Closed-form bounds for a C₂₄H₁₈ hydrocarbon with four hexagons in the Hubbard model

The molecule is C₂₄H₁₈, with the SMILES C=Cc1ccc2c(ccc3ccc(C=Cc4ccccc4)cc32)c1. Its 24 carbons, numbered in that order, have one π orbital each, and the 27 bonds are 1–2–…–21, 22–23, 3–24, 6–23, 7–24, 10–23, 13–22 and 16–21. The Hamiltonian is H = −t Σ hᵢⱼ + U Σ nᵢ↑nᵢ↓, where hᵢⱼ = Σσ (c†ᵢσ cⱼσ + h.c.) hops along a bond. Here t = 1 and U = 3, so energies are in units of t.

We bracket E₀, the lowest energy of this finite lattice model with 24 π electrons, from the bond graph and its spectrum. Working figures are rounded, while bounds come from interval arithmetic.

Bounds are rounded outwards (lower ones down, upper ones up), and working figures to the nearest. Gaps and percentages come from the printed bounds, and a percentage after “at least” is rounded down.

The graph is bipartite, with the 12 atoms 1, 3, 5, 7, 9, 11, 13, 15, 17, 19, 21 and 23 on one sublattice and 12 on the other, so by Lieb's theorem the ground state has spin 0. Its adjacency matrix A has no zero eigenvalues, and the eigenvalues are ±x, where y = x² solves y¹² − 27y¹¹ + 314y¹⁰ − … + 100 = 0. So x = 2.4672, 2.1803, 2.0686, 1.7615, 1.4788, 1.4142, 1.2094, 1 (twice), 0.7518, 0.6054 and 0.4432. Dropping the repulsion gives E₀ ≥ −2Σx ≥ −32.761.

Langer and Mattis's bound splits H − 18 by spin, into two copies of Tσ + 0.75Σsᵢ(nᵢσ − ½), where Tσ is one spin's hopping and sᵢ = 2nᵢ,−σ − 1 = ±1 is conserved. With s the diagonal matrix of those signs, each is at least −½tr√(A² + 0.5625 − 0.75(As + sA)). Changing sign on one sublattice reverses only the last term, so by concavity it can be dropped:
E₀ ≥ 18 − tr√(A² + 0.5625) ≈ 18 − 2(2.5787 + 2.3057 + 2.2004 + 1.9145 + 1.6581 + 1.6008 + 1.4231 + 2×1.2500 + 1.0619 + 0.9639 + 0.8712) = −20.1566, and the certified bound is E₀ ≥ −20.157.

Counting closed walks avoids the eigenvalues. From tr A² = 54, Jensen's inequality gives E₀ ≥ 18 − 24√(9/4 + 0.5625) ≥ −22.250. The graph has 27 bonds, 37 two-bond paths, 50 three-bond paths, seven three-armed stars and four 6-cycles, so tr A⁴ = 2×27 + 4×37 = 202 and tr A⁶ = 2×27 + 12×37 + 6×50 + 12×7 + 12×4 = 930. The Gauss rule with these moments of y = x² has nodes at the roots of 483y² − 2853y + 2354, 0.9915 and 4.9153, with weights 16.3025 and 7.6975. It can only overestimate √(y + 0.5625), whose fourth derivative is negative, so E₀ ≥ −20.339, which recovers 91% of the 2.093 that Jensen lost.

For upper bounds, let the two spins fill the negative levels of −A with opposite staggered potentials ±Δ. At Δ = 0.9, with ω = √(x² + Δ²), each eigenvalue ±x contributes −x²/ω to the hopping energy and Δ/ω to the total staggered moment.

x | eigenvalues | ω | x²/ω | Δ/ω
2.4672 | 2 | 2.626 | 2.318 | 0.343
2.1803 | 2 | 2.359 | 2.015 | 0.382
2.0686 | 2 | 2.256 | 1.897 | 0.399
1.7615 | 2 | 1.978 | 1.569 | 0.455
1.4788 | 2 | 1.731 | 1.263 | 0.520
1.4142 | 2 | 1.676 | 1.193 | 0.537
1.2094 | 2 | 1.508 | 0.970 | 0.597
1.0000 | 4 | 1.345 | 0.743 | 0.669
0.7518 | 2 | 1.173 | 0.482 | 0.767
0.6054 | 2 | 1.085 | 0.338 | 0.829
0.4432 | 2 | 1.003 | 0.196 | 0.897

The hopping energy is −27.454, and the moment per atom is m = 0.5887. Each atom's double occupancy is (1 − mᵢ²)/4, and uneven moments only lower the total, so this spin-density wave's repulsion is at most 18(1 − m²) ≈ 11.762, and E₀ ≤ −15.692. A self-consistent unrestricted determinant reaches −15.758, with |n↑ − n↓| = 0.77 (1), 0.63 (14, 15), 0.62 (2, 22, 24), 0.60 (8, 9), 0.59 (4, 5, 11, 12, 17, 21), 0.57 (19), 0.56 (18, 20), 0.48 (3, 6, 13, 23), 0.47 (10, 16) and 0.46 (7) on the atoms in brackets.

The free determinant Φ can also be mixed with Σ(nᵢ↑ − ½)(nᵢ↓ − ½)Φ. Φ's bond orders pᵢⱼ = (sign A)ᵢⱼ run from 0.408 on 2–3 to 0.910 on 1–2. Before rounding, they have Σp⁴ = 4.6213 over all pairs and Σp³ = 6.7075 over bonds. By Wick's theorem the new state has norm² v = (24 + 2×4.6213)/16 = 2.0777, and lies (32.7608 + 2×6.7075)/(4v) = 5.5561 above Φ. This two-state mixture has about −14.7608 + 2.77805 − √(2.77805² + 9v), and gives E₀ ≤ −17.122.

A product of singlets puts the six-electron ground state on the hexagons {3, 4, 5, 6, 7, 24}, {10, 11, 12, 13, 22, 23} and {16, 17, 18, 19, 20, 21} (at most −4.4333 each) and the two-electron one on 1–2, 8–9 and 14–15 (1.5 − √6.25 = −1.0000 each). The other six bonds average to zero, so E₀ ≤ −16.299.

With the two-state mixture, −20.157 ≤ E₀ ≤ −17.122, a gap of 18% of that state's binding energy from separate atoms. A matrix-product state of bond dimension 200 reaches −18.459, so at least 44% of that gap is on the upper side. The ground state is also a trial state at any other U′, with energy E₀ + (U′ − 3)D, where D = Σ⟨nᵢ↑nᵢ↓⟩. Langer and Mattis's bound is −27.452 at U′ = 1 and −13.925 at U′ = 6, so (−13.925 + 18.459)/3 ≤ D ≤ (−18.459 + 27.452)/2. The mean double occupancy D/24 therefore lies between 0.062 and 0.188.